The monomer–dimer gas on the trellis lattice

The infinite trellis lattice has sites A and B in each cell (r₁,r₂). The bonds are A–A(1,0), A–B, A–B(−1,0), A–B(0,−1), B–B(1,0) and their translates, where a bare letter means cell 0. Dimers cover bonds, no two sharing a site, with activity z = 1. Bound the pressure p = lim (ln Z)/N per site.

Bounds are rounded outwards (lower ones down, upper ones up). Gaps and percentages come from the printed numbers.

By Heilmann–Lieb the matching polynomial's roots are real, with squares x ≤ 4(5 − 1) = 16. So p is the mean of g(x) = ½ ln(1 + x), whose derivatives alternate in sign. By Godsil, ⟨xᵏ⟩ counts closed walks of length 2k on the tree of self-avoiding paths.

From any site, the paths of 1, 2, … steps number 5, 20, 74, 266, 948, and the closed walks of 2, 4, … steps 5, 5² + 5×4 = 45, 5³ + 2×5×20 + 5×4² + 74 = 479, then 5521 and 66665.
With two rings of 3 bonds per cell, the mean first departs from that on the tree of all non-reversing paths at k = 3: 485 − 6×2/2 = 479.

For k = 0, 1, …, the moments mₖ = ⟨xᵏ⟩ begin 1, 5, 45, 479, 5521, 66665, 829935, 10557853. The means of (16 − x)xᵏ begin 11, 35, 241, 2143, 21671, 236705.

A Gauss, Radau or Lobatto rule replaces the spectrum by a few weighted nodes with the same moments up to order K, fixing none, one or both ends of x's range as nodes. The others are the roots of a polynomial that is orthogonal under the weight which vanishes at those ends. The rule integrates a Hermite interpolant of g, whose remainder has one sign, so rules with a node at 0 give lower bounds and the others upper bounds.
K = 1: Lobatto gives (11/16) g(0) + (5/16) g(16), so p ≥ 0.442.
   Gauss gives g(5), so p ≤ 0.896.
K = 2: Radau gives (4/9) g(0) + (5/9) g(9), so p ≥ 0.639.
   Radau gives (121/141) g(35/11) + (20/141) g(16) ≈ 0.614 + 0.201, so p ≤ 0.815.
K = 3: Lobatto gives (713/1928) g(0) + 0.5577 g(241/35) + (185/2552) g(16) ≈ 0 + 0.5758 + 0.1027, so p ≥ 0.678.
   Gauss, from the roots of 10x² − 127x + 185, gives 0.6445 g(1.679) + 0.3555 g(11.02) ≈ 0.318 + 0.442, so p ≤ 0.760.
K = 4: Radau, from the roots of 185x² − 3025x + 9502, gives 0.2844 g(0) + 0.4659 g(4.241) + 0.2497 g(12.11) ≈ 0 + 0.386 + 0.321, so p ≥ 0.707.
   Radau, from the roots of 713x² − 7569x + 8462, gives 0.56998 g(1.270) + 0.39136 g(9.346) + 0.038663 g(16) ≈ 0.234 + 0.457 + 0.055, so p ≤ 0.746.
K = 5: Lobatto, from the roots of 8462x² − 121011x + 315131, gives 0.2520 g(0) + 0.43527 g(3.4239) + 0.2917 g(10.88) + 0.02103 g(16) ≈ 0 + 0.3236 + 0.3610 + 0.0298, so p ≥ 0.714.
   Gauss, from the roots of 1351x³ − 27049x² + 132361x − 91729, gives 0.46521 g(0.8270) + 0.34915 g(6.434) + 0.18564 g(12.76) ≈ 0.1402 + 0.3502 + 0.2434, so p ≤ 0.734.
K = 6: Radau, from the roots of 91729x³ − 2168446x² + 14413894x − 23275081, gives 0.2083 g(0) + 0.37429 g(2.3829) + 0.273275 g(8.08281) + 0.14417 g(13.174) ≈ 0 + 0.22808 + 0.30147 + 0.19113, so p ≥ 0.7206.
   Radau, from the roots of 211733x³ − 3812822x² + 16217678x − 9315677, gives 0.42386 g(0.6786) + 0.33915 g(5.465) + 0.22556 g(11.86) + 0.011432 g(16) ≈ 0.1098 + 0.3165 + 0.2881 + 0.0162, so p ≤ 0.7306.

Gaps are relative to the last row's midpoint, p ≈ 0.725, and some odd K are skipped.
K | p ≥ | p ≤ | gap/p
6 | 0.7206 | 0.7306 | 1.4%
7 | 0.7223 | 0.7276 | 0.73%
8 | 0.7239 | 0.7267 | 0.39%
10 | 0.72484 | 0.72564 | 0.11%
12 | 0.72509 | 0.72534 | 0.034%
These rules and 12 exact moments took 0.5 s. The Mayer series begins 5/2 − 45/4 + 479/6 − 5521/8 ≈ −619.0, with growing terms. At K = 8, knowing only x ≤ 32 gives p ≤ 0.7272, and having no ceiling p ≤ 0.7276, which multiply the gap by 1.2 and 1.3.

The covered share of the sites is ρ = ⟨zx/(1 + zx)⟩. Its derivatives in x alternate too, and the rules without the top node are Padé approximants. These are the first few.
ρ ≤ 5z/(1 + 5z) ≤ 0.8334
ρ ≥ 5z/(1 + 9z) = 0.5000
ρ ≤ (50z + 185z²)/(10 + 127z + 185z²) ≤ 0.7299
ρ ≥ (925z + 6800z²)/(185 + 3025z + 9502z²) ≥ 0.6076
ρ ≤ (6755z + 74450z² + 91729z³)/(1351 + 27049z + 132361z² + 91729z³) ≤ 0.6850
K = 12 gives 0.6571 ≤ ρ ≤ 0.6588. The Bethe approximation, which ignores rings, gives p ≈ 0.7278, and that lies 0.34% of p above the upper bound. As z → ∞, the upper rule for ½⟨ln x⟩ puts the entropy of close-packed dimers at most 0.4319 per site, where the Brègman–Kahn–Lovász bound ln(5!)/10 is 0.4788.